Magnetization curves of an Ising model on the square-hexagon-dodecagon lattice, with J₁, J₁′, J₂ and J₃

The infinite square-hexagon-dodecagon lattice has sites (1,−4), (3,−4), (4,−3), (4,−1), (−4,1), (3,1), (4,2), (−4,3), (1,3), (−3,4), (−1,4), (2,4), repeated with periods (5,5) and (−5,10), with metric R² = x² + xy + y². Each site has a spin σ = ±1, and H = Σ J σᵢσⱼ, counting each pair once, with couplings labelled by symmetry class.

class | R² | example | pairs per site
1 | 3 | (3,1) to (4,2) | 1/2
1′ | 3 | (4,−1) to (3,1) | 1/2
2 | 4 | (3,1) to (1,3) | 1/2
3 | 7 | (4,2) to (1,3) | 1/2

Bound the least energy per site E₀ at each magnetization M from 0 to 1, for (J₁, J₁′, J₂, J₃) = (8, 6, 7, 5), (−8, 4, 7, 3) and (10, −4, 9, 7).

With spatial averages M = ⟨σ⟩ and C = ⟨σᵢσⱼ⟩, the energy per site is E = (1/2)J₁C₁ + (1/2)J₁′C₁′ + (1/2)J₂C₂ + (1/2)J₃C₃. An inequality that holds in every state of a small cluster can be averaged over all the cluster's symmetry images. That makes it a linear constraint on these moments in any configuration, periodic or not. Below, a, b, c, … are the values on a cluster's sites, in order, and brackets give the classes of their pairs. Coexisting domains of two structures attain the chord between their points (M, E). Kanamori's method proves a chord to be E₀ by writing E minus the chord as a sum of nonnegative terms.

For (8, 6, 7, 5), E = 4C₁ + 3C₁′ + (7/2)C₂ + (5/2)C₃. A search of periodic cells suggests these structures, with moments (M, C₁, C₁′, C₂, C₃):
I: σ = −1 only where 4x − y ≡ 1, 2, 13, 14 mod 15 (12-site cell); (0, −1, −1, −1, 1); E = −8
II: σ = −1 only at (4,−3), (3,1), (−3,4), with periods (5,5), (−5,10) (12-site cell); (1/2, 0, 0, 0, 0); E = 0
III: σ = +1 everywhere; (1, 1, 1, 1, 1); E = 13

On the pair a (3,1), b (1,3) [in class 2], L₁ = ⟨(1−a)(1−b)⟩ = 1 − 2M + C₂ ≥ 0.
On (4,−1), (3,1) [in class 1′], L₂ = ⟨(1−a)(1−b)⟩ = 1 − 2M + C₁′ ≥ 0.
On (3,1), (4,2) [in class 1], L₃ = ⟨(1−a)(1−b)⟩ = 1 − 2M + C₁ ≥ 0.
On the rectangle a (3,1), b (4,2), c (1,3), d (2,4) [ab, cd in class 1; ac, bd in 2; ad, bc in 3], ⟨(a+b+c+d−1)²⟩ = 5 − 8M + 4C₁ + 4C₂ + 4C₃ ≥ 1, as the sum is odd, so L₄ = 1 − 2M + C₁ + C₂ + C₃ ≥ 0.
Chord I–II is exact, as E − (16M − 8) = L₁ + 3L₂ + (3/2)L₃ + (5/2)L₄ ≥ 0.
On (4,2), (1,3) [in class 3], L₅ = ⟨(1−a)(1−b)⟩ = 1 − 2M + C₃ ≥ 0.
Chord II–III is exact, as E − (26M − 13) = (7/2)L₁ + 3L₂ + 4L₃ + (5/2)L₅ ≥ 0.

So in a field, with energy E − hM, M = 0 for 0 < h < 16, M = 1/2 for 16 < h < 26 and M = 1 for h > 26. A linear program at fixed M also bounds E₀, starting from the range that the one-site moment leaves each term alone (Fréchet's inequalities). The table gives its bound at the M of I and II as larger clusters are admitted, and the worst gap there, relative to the 8 by which I beats a random arrangement with the same M, which has E = 0.

M | 0 | 1/2 | gap
each term alone (Fréchet) | −13 | 0 | 63%
plus L on ≤ 4 sites | −8 | 0 | 0

For (−8, 4, 7, 3), E = −4C₁ + 2C₁′ + (7/2)C₂ + (3/2)C₃. The candidates are:
IV: σ = −1 only where 2x + y ≡ 2, 7, 10 mod 15 (12-site cell); (0, 1, −1/3, −1, −1); E = −29/3
V: σ = −1 only at (4,−1), (8,1), (−1,4), (1,8), with periods (5,5), (−5,10) (12-site cell); (1/3, 1, −1/3, −1/3, −1/3); E = −19/3
III: M = 1, E = 3

On the regular hexagon a (3,1), b (4,2), c (6,1), d (7,−1), e (6,−2), f (4,−1) [ab, cd, ef in 1; bc, de, fa in 1′], one of a = b, b ≠ c, c = d, d ≠ e, e = f, f ≠ a must fail. Their failure rates obey 3(1 − C₁)/2 + 3(1 + C₁′)/2 ≥ 1, or L₆ = 4 − 3C₁ + 3C₁′ ≥ 0.
Chord IV–V is exact, as E − (10M − 29/3) = (7/2)L₁ + (3/2)L₅ + (2/3)L₆ + 2(1 − C₁) ≥ 0.
Chord V–III is exact, as E − (14M − 11) = (7/2)L₁ + 2L₂ + (3/2)L₅ + 4(1 − C₁) ≥ 0.
So M = 0 for 0 < h < 10, M = 1/3 for 10 < h < 14 and M = 1 for h > 14. At M = 0 the linear program's bound, with Fréchet's inequalities always kept, drops from −29/3 to −11 without L₆. No other single L matters there.

For (10, −4, 9, 7), E = 5C₁ − 2C₁′ + (9/2)C₂ + (7/2)C₃. The candidates are:
VI: σ = −1 only where x − y ≡ 2, 5, 10, 13, 22, 23 mod 30 (24-site cell); (0, −1/3, 1, −1, 1/3); E = −7
VII: σ = −1 only at (1,−7), (2,−6), (4,−3), (8,1), (−11,2), (2,4), (1,6), (1,11), with periods (5,5), (15,−15) (24-site cell); (1/3, −1/3, 1, −1/3, 1/3); E = −4
VIII: σ = −1 only at (1,−7), (2,−6), (−12,1), (1,3), (−6,4), (−1,4), with periods (5,5), (15,−15) (24-site cell); (1/2, 0, 1, 0, 0); E = −2
III: M = 1, E = 11

On the regular hexagon a (3,1), b (4,−1), c (6,−2), d (7,−1), e (6,1), f (4,2) [bc, de, fa in 1; ab, cd, ef in 1′], one of a = b, b ≠ c, c = d, d ≠ e, e = f, f ≠ a must fail. Their failure rates obey 3(1 − C₁′)/2 + 3(1 + C₁)/2 ≥ 1, or L₇ = 4 + 3C₁ − 3C₁′ ≥ 0.
Chord VI–VII is exact, as E − (9M − 7) = L₁ + (7/2)L₄ + (1/2)L₇ + (1/2)(1 − C₁′) ≥ 0.
Chord VII–VIII is exact, as E − (12M − 8) = L₁ + (3/2)L₃ + (7/2)L₄ + 2(1 − C₁′) ≥ 0.
Chord VIII–III is exact, as E − (26M − 15) = (9/2)L₁ + 5L₃ + (7/2)L₅ + 2(1 − C₁′) ≥ 0.
So M = 0 for 0 < h < 9, M = 1/3 for 9 < h < 12, M = 1/2 for 12 < h < 26 and M = 1 for h > 26. At M = 0 the linear program's bound drops from −7 to −41/3 without L₄ and −8 without L₇. No other single L matters there.

The searches whose results were kept took 0.03 s, with candidate clusters and inequalities already listed.